Two electrons in a triple well, in one dimension

Two electrons (ħ = m = 1) move in the continuum on the whole line, in the potential v(x) = −3 exp(−(x + 3)²) − 3 exp(−x²) − 3.5 exp(−(x − 3)²). They have the softened Coulomb repulsion w(r) = 1/√(r² + 0.25). E is the lowest singlet, and E′ the lowest triplet.

Bounds, including those on v and orbital energies, are rounded outwards (lower ones down, upper ones up). Tabulated gaps come from the printed numbers.

Cutting the line at ±7 with Neumann conditions can only lower E, and v ≥ −0.001 outside. With one or two electrons out there, their repulsion dropped and the rest bounded as below, the energy is at least −2.378 − 0.001 = −2.379 or −2 × 0.001 = −0.002. So a lower bound for |x| < 7 holds on the whole line, up to −2.379.

Inside the cuts, orbitals 1 to 3 have energies of at least −2.378, −2.021, −1.935. Dropping w gives E ≥ −2 × 2.378 = −4.756.

A preliminary trial state gives E ≤ −4.19. Bazley's inequality w ≥ P[P(w + c)⁻¹P]⁻¹P − c holds for any projection P and shift c > 0. If P keeps the orbital products with energy under the cutoff −4.19 + c, all others stay at or above −4.19, and a finite matrix gives the bound. For the orbitals (1,1) alone, ⟨w⟩ ≈ 1.372 would become 1/0.6596 − 0.3 ≈ 1.216 at c = 0.3. The cutoff −3.89 keeps five singlets and gives −4.193. The final trial state's main configurations in the first eight orbitals have these uncertified weights.
orbitals | energy | in that matrix's lowest state | in the final trial state
(1,2) | −2.378 − 2.021 = −4.399 | 0.6946 | 0.6888
(1,3) | −2.378 − 1.935 = −4.313 | 0.3007 | 0.3065
(1,1) | −2 × 2.378 = −4.756 | 0.0032 | 0.0029
(2,2) | −2 × 2.021 = −4.042 | 0.0015 | 0.0014
all others | – | under 0.0005 | 0.0004

Rayleigh–Ritz with walls at ±7 gives upper bounds, and gaps are relative to w's effect, 0.564.
c | cutoff | Neumann states | lower | upper | gap | time
0.3 | −3.89 | 5 | −4.1926 | −4.1911 | 0.27% | 30 ms
2 | −2.19 | 14 | −4.191631 | −4.191577 | 0.0096% | 30 ms
5 | 0.81 | 59 | −4.1916203 | −4.1916119 | 0.0015% | 30 ms
So −4.1916203 ≤ E ≤ −4.1916119. Even without w, the enclosures of the orbital energies would leave a gap of 3.9×10⁻⁶. Removing one electron leaves one electron in [−2.37743, −2.37741], costing 1.8141819 to 1.8142103.

The same method encloses the other state.
state | bound without w (inside the cuts) | main orbitals and weight | lower | upper | minus E
lowest triplet | −4.399 | (1,2), 69% | −4.1914257 | −4.1914169 | [0.0001862, 0.0002034]

Other repulsions give:
w | E | E′ − E
0.1/√(r² + 0.25) | [−4.61886, −4.61884] | [0.24677, 0.24681]
0.25/√(r² + 0.25) | [−4.42433, −4.42431] | [0.08759, 0.08763]
0.5/√(r² + 0.25) | [−4.28687, −4.28685] | [0.00231, 0.00235]
1.5/√(r² + 0.25) | [−4.10336, −4.10334] | [0.00002, 0.00006]